Certifying the spin gap of the cation of 2,3-naphthoquinodimethane in the Hubbard model

The neutral parent is C₁₂H₁₀, with the SMILES C=C1C=C2C=CC=CC2=CC1=C. Its 12 carbons, numbered in that order, have one π orbital each, and the 13 bonds are 1–2–…–12, 2–11 and 4–9. The Hamiltonian is H = −t Σ hᵢⱼ + U Σ nᵢ↑nᵢ↓, where hᵢⱼ = Σσ (c†ᵢσ cⱼσ + h.c.) hops along a bond. Here t = 1 and U = 6, so energies are in units of t.

For 11 π electrons in this finite lattice model, E(S) is the lowest energy with total spin S. Which spin lies lowest, and by how much?

Bounds are rounded outwards (lower ones down, upper ones up). Gaps and ratios come from the rounded numbers.

The Hückel levels are ±2.370, ±1.843, ±1.370, ±1.169, ±0.843 and ±0.169, so 11 free electrons leave an open shell, with one in the orbital at −0.169. Atom by atom, the frontier orbital is (0.49, 0.08, −0.39, −0.15, 0.22, 0.19, −0.19, −0.22, 0.15, 0.39, −0.08, −0.49) at −0.169. The table has the first four of the six possible spins.

S | multiplets | free electrons | E(S) ≤ (Lanczos vector)
1/2 | 339,768 | −15.36 | −6.845
3/2 | 283,140 | −14.35 | −6.547
5/2 | 94,380 | −12.34 | −5.849
7/2 | 13,728 | −9.80 | −4.865

The trial states suggest Δ = E(3/2) − E(1/2) ≈ 0.298, but a positive lower bound on Δ needs a lower bound on E(3/2) above −6.845. We minimize ⟨H⟩ over moments for which ⟨A†B⟩ is a positive semidefinite matrix, and verify the dual solution in interval arithmetic. The sector enters as ⟨A†Z⟩ = 0 for Z = Σnᵢ − 11 and the total Sᶻ − S and S⁺, which annihilate a multiplet's top state. Moments are averaged over the symmetry (1↔12, 2↔11, 3↔10, 4↔9, 5↔8, 6↔7). Rung 0 draws A and B from 1, cᵢσ, nᵢ, nᵢ↑nᵢ↓, cᵢ↑cᵢ↓ and the spins Sᵢ, and each later rung adds a family, all together with adjoints, spin-rotated images and i ↔ j.

rung | added | moments | seconds | E(1/2) ≥ | E(3/2) ≥ | Δ ≥ | Δ ≤
0 | – | 468 and 468 | 0.8 | −15.363 | −14.350 | −7.505 | 8.816
1 | nᵢ↓cᵢ↑ on the 12 atoms | 672 and 672 | 1 | −8.594 | −8.274 | −1.429 | 2.047
2 | Sᶻᵢcⱼ↑ + S⁻ᵢcⱼ↓ on the 13 bonds | 1523 and 1523 | 6.8 | −7.802 | −7.468 | −0.623 | 1.255
3 | nᵢcⱼ↑ on the 13 bonds | 2863 and 2863 | 36 | −7.712 | −7.354 | −0.509 | 1.165
4 | c†ᵢσ cⱼσ′ and cᵢσ cⱼσ′ on the 13 bonds | 4030 and 4030 | 79 | −7.690 | −7.345 | −0.500 | 1.143
5 | Sᵢ×Sⱼ on the 13 bonds | 4445 and 4445 | 97 | −7.661 | −7.330 | −0.485 | 1.114

No rung proves Δ > 0: the last leaves 0.783 between the bounds on E(3/2), which is 2.6 times the expected gap. The differences of each rung's two lower bounds, 0.320, 0.334, 0.358, 0.345 and 0.331 from rung 1 on, are only estimates. At rung 2, a rotation-invariant mixture with only ⟨S²⟩ ≥ 15/4 has 772 moments and gives E(3/2) ≥ −7.850, a loss of 0.382. Keeping Sᶻ = 3/2 but dropping the condition on S⁺ gives −7.468, with no loss at these digits.

Some uncertified moments at rung 5, beside the symmetry-averaged trial states', are:

moment | S = 1/2, optimum | S = 1/2, trial | S = 3/2, optimum | S = 3/2, trial
⟨Sᶻ₁⟩ | 0.133 | 0.157 | 0.358 | 0.392
⟨Sᶻ₂⟩ | −0.012 | −0.060 | 0.004 | −0.032
⟨Sᶻ₃⟩ | 0.072 | 0.144 | 0.166 | 0.209
⟨Sᶻ₄⟩ | 0.004 | −0.035 | 0.039 | −0.042
⟨Sᶻ₅⟩ | 0.037 | 0.043 | 0.114 | 0.194
⟨Sᶻ₆⟩ | 0.016 | 0.001 | 0.068 | 0.029
⟨h₁₂⟩ | 0.859 | 0.927 | 0.662 | 0.652
⟨h₂₃⟩ | 0.839 | 0.745 | 0.842 | 0.805
⟨h₂,₁₁⟩ | 0.739 | 0.566 | 0.842 | 0.788
⟨h₃₄⟩ | 0.863 | 0.896 | 0.797 | 0.792
⟨h₄₅⟩ | 0.839 | 0.739 | 0.832 | 0.796
⟨h₄₉⟩ | 0.746 | 0.705 | 0.763 | 0.764
⟨h₅₆⟩ | 0.927 | 0.968 | 0.863 | 0.720
⟨h₆₇⟩ | 0.885 | 0.754 | 0.888 | 0.956
electrons per orbital at −1.169 | 1.578 | 1.552 | 1.508 | 1.584
electrons per orbital at −0.843 | 1.459 | 1.509 | 1.263 | 1.014
electrons per orbital at −0.169 | 0.983 | 0.927 | 0.993 | 0.976
electrons per orbital at 0.169 | 0.697 | 0.497 | 0.898 | 0.946
electrons per orbital at 0.843 | 0.357 | 0.392 | 0.433 | 0.342

For other values of U the first rungs give these lower bounds on Δ.

U | E(1/2) ≤ | E(3/2) ≤ | difference | rung 1 | rung 2
1 | −13.064 | −12.282 | 0.782 | 0.579 | 0.677
2 | −11.165 | −10.558 | 0.607 | 0.005 | 0.308
4 | −8.463 | −8.060 | 0.403 | −0.919 | −0.286
8 | −5.851 | −5.617 | 0.234 | −1.682 | −0.781
16 | −4.154 | −4.031 | 0.123 | −1.940 | −0.919